From DQG towards DQG+T1+T2, one inequality at a time: the H₆²⁺ octahedron at 0.8 Å, (4e, 6o)

The 6 protons form an octahedron, whose edges all have the length 0.8 Å. H is the Coulomb Hamiltonian of 4 electrons in all 6 orbitals of STO-6G, taken as natural orbitals of the lowest ¹B₁g. This finite model is defined by its integrals in double precision, and its lower bounds say nothing about the continuum.

Orbitals (D2h labels; main atomic weights):
1 (ag): σ
2 (b₂u): nonbonding; H2/H4 1s 100%
3 (b₃u): nonbonding; H1/H3 1s 100%
4 (ag): σ*
5 (b₁u): nonbonding; H5/H6 1s 100%
6 (ag): σ*; H5/H6 1s 67%, H1/H2/H3/H4 1s 33%

The determinant Φ with occupations |200020⟩ lies at −0.7185 hartree. E is H's lowest singlet eigenvalue, in millihartree (mEh) from there, and −E will be called the correlation energy. Starting from the DQG lower bound, how much does each short violated inequality of type T1 or T2 buy?

Energy bounds are rounded outwards (lower ones down, upper ones up). The gaps and percentages that follow come from the printed numbers.

⟨H⟩ is linear in the one- and two-electron density matrices (the moments), so its minimum under conditions that every state obeys is a lower bound, here certified in interval arithmetic. The minimizing moments are called the optimum. With annihilators a, occupations n = a†a and their total N, ⟨B†B⟩ ≥ 0 for any linear combination B of monomials aa (D), a†a† (Q) or a†a (G). For aaa (T1) or a†aa (T2), the three-electron terms cancel in ⟨B†B + BB†⟩ ≥ 0. The moments are spin-invariant, and obey the sum rules ⟨X(N − 4)⟩ = ⟨XS_z⟩ = 0 for X = 1 or a†a.

Full CI (10 ¹B₁g functions) gives a state Ψ with the leading weights |211000⟩ 0.977, |111100⟩ 0.018, |011020⟩ 0.0040, |011200⟩ 0.00072 and occupations 1.972, 1.000, 1.000, 0.020, 0.008, 0.000. By symmetry Φ has no weight in it, so the correlation energy here includes a change of configuration. Another singlet has practically the same energy, so an optimum may resemble a mixture of states more than Ψ. Ψ proves E ≤ −175.534 and is numerically exact, so a lower bound's gap to that is its own slack. DQG gives E ≥ −188.55, a gap of 7.4% of the correlation energy, and DQG+T1+T2 gives E ≥ −176.032 (0.28%, in 0.2 s). Each step below finds a few monomials that expose a violation in the last optimum, imposes the condition on all their combinations (a small block of its matrix), and minimizes again. Progress is given as a share of the way from DQG to DQG+T1+T2. Moments are uncertified, and those of the DQG optimum include the occupations 1.964, 0.670, 0.670, 0.013, 0.670, 0.013.

Step 1. The optimum violates T2 on orbitals 1 [σ], 5 [nonbonding] and 6 [σ*]. Take B₁ = a†₆↓a₆↑a₅↑ and B₂ = a†₁↓a₅↑a₁↑ (braces are anticommutators).
rounded mean of | Ψ | DQG
{B₁†, B₁} = n₅↑n₆↑(1−n₆↓) + (1−n₅↑)(1−n₆↑)n₆↓ = n₆↓ + n₅↑n₆↑ − n₅↑n₆↓ − n₆↑n₆↓ | 0.0000 | 0.0002
{B₂†, B₂} = n₁↑(1−n₁↓)n₅↑ + (1−n₁↑)n₁↓(1−n₅↑) | 0.0092 | 0.0000
{B₁†, B₂} = −[n₅↑ + (1−n₅↑)]a†₁↓a†₆↑a₆↓a₁↑ = −a†₁↓a†₆↑a₆↓a₁↑ | 0.0000 | −0.0016
In the last column B₂ has a mean square of about zero, which by Cauchy–Schwarz leaves no room for such a cross term. For B = B₁ + B₂, ⟨B†B + BB†⟩ = 0.0002 + 0.0000 − 2×0.0016 = −0.0030, against 0.0092 in Ψ. Then E ≥ −188.23, up by 0.32, and 2.6% of the way.

Step 2. The optimum violates T1 on orbitals 1 [σ] and 5 [nonbonding]. For B = a₅↓a₅↑a₁↑, {B†, B} = n₁↑n₅↑n₅↓ + (1−n₁↑)(1−n₅↑)(1−n₅↓) = 1 − n₁↑ − n₅↑ − n₅↓ + n₁↑n₅↑ + n₁↑n₅↓ + n₅↑n₅↓ has the mean 0.010 in Ψ, but −0.003 in that optimum. Then E ≥ −188.18, up by 0.05, and 3.0% of the way.

Step 3. The optimum violates T2 on orbitals 4 [σ*], 5 [nonbonding] and 6 [σ*]. For B = a†₆↓a₅↑a₄↓, {B†, B} = n₄↓n₅↑(1−n₆↓) + (1−n₄↓)(1−n₅↑)n₆↓ = n₆↓ + n₄↓n₅↑ − n₄↓n₆↓ − n₅↑n₆↓ has the mean 0.0002 in Ψ, but −0.0011 in that optimum. Then E ≥ −188.16, up by 0.02, and 3.1% of the way.

Step 4. The optimum violates T2 on orbitals 1 [σ], 4 [σ*], 5 [nonbonding] and 6 [σ*]. Take B₁ = a†₁↓a₅↑a₄↑ and B₂ = a†₆↓a₅↑a₄↑.
rounded mean of | Ψ | after step 3
{B₁†, B₁} = (1−n₁↓)n₄↑n₅↑ + n₁↓(1−n₄↑)(1−n₅↑) = n₁↓ − n₁↓n₄↑ − n₁↓n₅↑ + n₄↑n₅↑ | 0.9828 | 0.6733
{B₂†, B₂} = n₄↑n₅↑(1−n₆↓) + (1−n₄↑)(1−n₅↑)n₆↓ | 0.0002 | −0.0001
{B₁†, B₂} = −[n₄↑n₅↑ − (1−n₄↑)(1−n₅↑)]a†₆↓a₁↓ = (1 − n₄↑ − n₅↑)a†₆↓a₁↓ | −0.0001 | 0.0222
The last column's −0.0001 for B₂ is already impossible, and the cross term makes it worse. For B = B₁ − 19B₂, ⟨B†B + BB†⟩ = 0.6733 − 361×0.0001 − 38×0.0222 = −0.2064, against 1.0588 in Ψ. Then E ≥ −188.15, up by 0.01, and 3.2% of the way.

Step 5. The optimum violates T2 on orbitals 1 [σ], 2 [nonbonding] and 4 [σ*]. Take B₁ = a†₄↓a₄↑a₂↑ and B₂ = a†₁↓a₂↑a₁↑.
rounded mean of | Ψ | after step 4
{B₁†, B₁} = n₂↑n₄↑(1−n₄↓) + (1−n₂↑)(1−n₄↑)n₄↓ = n₄↓ + n₂↑n₄↑ − n₂↑n₄↓ − n₄↑n₄↓ | 0.0031 | 0.0022
{B₂†, B₂} = n₁↑(1−n₁↓)n₂↑ + (1−n₁↑)n₁↓(1−n₂↑) | 0.0031 | 0.0007
{B₁†, B₂} = −[n₂↑ + (1−n₂↑)]a†₁↓a†₄↑a₄↓a₁↑ = −a†₁↓a†₄↑a₄↓a₁↑ | −0.0031 | −0.0019
In the last column the cross term's size exceeds the Cauchy–Schwarz limit √(0.0022×0.0007) = 0.0012. For B = B₁ + B₂, ⟨B†B + BB†⟩ = 0.0022 + 0.0007 − 2×0.0019 = −0.0009, against 0.0000 in Ψ. Then E ≥ −188.12, up by 0.03, and 3.4% of the way.

Step 6. The optimum violates T2 on orbitals 1 [σ], 3 [nonbonding] and 4 [σ*]. Take B₁ = a†₄↓a₃↑a₁↑ and B₂ = a†₁↓a₃↑a₁↑.
rounded mean of | Ψ | after step 5
{B₁†, B₁} = n₁↑n₃↑(1−n₄↓) + (1−n₁↑)(1−n₃↑)n₄↓ = n₄↓ + n₁↑n₃↑ − n₁↑n₄↓ − n₃↑n₄↓ | 0.4887 | 0.3377
{B₂†, B₂} = n₁↑(1−n₁↓)n₃↑ + (1−n₁↑)n₁↓(1−n₃↑) | 0.0031 | 0.0006
{B₁†, B₂} = −[n₁↑n₃↑ − (1−n₁↑)(1−n₃↑)]a†₁↓a₄↓ = (1 − n₁↑ − n₃↑)a†₁↓a₄↓ | −0.0281 | −0.0199
In the last column the cross term's size exceeds the Cauchy–Schwarz limit √(0.3377×0.0006) = 0.0142. For B = B₁ + 12B₂, ⟨B†B + BB†⟩ = 0.3377 + 144×0.0006 − 24×0.0199 = −0.0535, against 0.2607 in Ψ. Then E ≥ −188.10, up by 0.02, and 3.6% of the way.

Step 7. The optimum violates T2 on orbitals 1 [σ], 3 [nonbonding] and 4, 6 [σ*]. Take B₁ = a†₆↓a₆↑a₃↑, B₂ = a†₄↓a₄↑a₃↑ and B₃ = a†₁↓a₃↑a₁↑.
rounded mean of | Ψ | after step 6
{B₁†, B₁} = n₃↑n₆↑(1−n₆↓) + (1−n₃↑)(1−n₆↑)n₆↓ = n₆↓ + n₃↑n₆↑ − n₃↑n₆↓ − n₆↑n₆↓ | 0.00000 | 0.00441
{B₂†, B₂} = n₃↑n₄↑(1−n₄↓) + (1−n₃↑)(1−n₄↑)n₄↓ | 0.00306 | 0.00220
{B₃†, B₃} = n₁↑(1−n₁↓)n₃↑ + (1−n₁↑)n₁↓(1−n₃↑) | 0.00305 | 0.00114
{B₁†, B₂} = [n₃↑ + (1−n₃↑)]a†₄↓a†₆↑a₆↓a₄↑ = a†₄↓a†₆↑a₆↓a₄↑ | 0.00000 | −0.00082
{B₁†, B₃} = −[n₃↑ + (1−n₃↑)]a†₁↓a†₆↑a₆↓a₁↑ = −a†₁↓a†₆↑a₆↓a₁↑ | 0.00000 | −0.00138
{B₂†, B₃} = −[n₃↑ + (1−n₃↑)]a†₁↓a†₄↑a₄↓a₁↑ = −a†₁↓a†₄↑a₄↓a₁↑ | −0.00305 | −0.00174
For B = B₁ + B₂ + 2B₃, the last column gives ⟨B†B + BB†⟩ = 0.00441 + 0.00220 + 4×0.00114 − 2×0.00082 − 4×0.00138 − 4×0.00174 = −0.00295, against 0.00306 in Ψ. Then E ≥ −188.02, up by 0.08, and 4.2% of the way.

Step 8. The optimum violates T2 on orbitals 1 [σ], 5 [nonbonding] and 6 [σ*]. Take B₁ = a†₁↓a₆↑a₅↑, B₂ = a†₆↓a₅↑a₁↑ and B₃ = a†₆↓a₆↑a₅↑.
rounded mean of | Ψ | after step 7
{B₁†, B₁} = (1−n₁↓)n₅↑n₆↑ + n₁↓(1−n₅↑)(1−n₆↑) = n₁↓ − n₁↓n₅↑ − n₁↓n₆↑ + n₅↑n₆↑ | 0.9859 | 0.6644
{B₂†, B₂} = n₁↑n₅↑(1−n₆↓) + (1−n₁↑)(1−n₅↑)n₆↓ | 0.0002 | 0.3154
{B₃†, B₃} = n₅↑n₆↑(1−n₆↓) + (1−n₅↑)(1−n₆↑)n₆↓ | 0.0000 | 0.0009
{B₁†, B₂} = [n₅↑ + (1−n₅↑)]a†₆↑a†₆↓a₁↓a₁↑ = a†₆↑a†₆↓a₁↓a₁↑ | −0.0128 | −0.0305
{B₁†, B₃} = −[n₅↑n₆↑ − (1−n₅↑)(1−n₆↑)]a†₆↓a₁↓ = (1 − n₅↑ − n₆↑)a†₆↓a₁↓ | 0.0000 | 0.0220
{B₂†, B₃} = −[n₅↑(1−n₆↓) − (1−n₅↑)n₆↓]a†₁↑a₆↑ = −(n₅↑ − n₆↓)a†₁↑a₆↑ | 0.0000 | −0.0170
For B = B₁ − B₂ − 20B₃, the last column gives ⟨B†B + BB†⟩ = 0.6644 + 0.3154 + 400×0.0009 + 2×0.0305 − 40×0.0220 − 40×0.0170 = −0.1592, against 1.0117 in Ψ. Then E ≥ −187.86, up by 0.16, and 5.5% of the way.

Some later steps, taken in the same way:
step | type | the block's lowest eigenvalue | E ≥ | of the way | gap over −E
10 | T2 | −0.00034 | −187.80 | 6.0% | 7.0%
15 | T2 | −0.00031 | −187.59 | 7.7% | 6.9%
20 | T2 | −0.00032 | −187.28 | 10% | 6.7%
27 | T2 | −0.000004 | −187.26 | 10% | 6.7%

At step 10, withdrawing the block of step 1, 2, 3, 4, 5, 6, 7 or 8 would cost 0.26, under 0.01, under 0.01, under 0.01, 0.04, under 0.01, 0.12 or 0.22 mEh. After step 27 the search finds nothing more to add. After step 27, the whole matrices still have an eigenvalue of −0.00090 in T1 and −0.0047 in T2.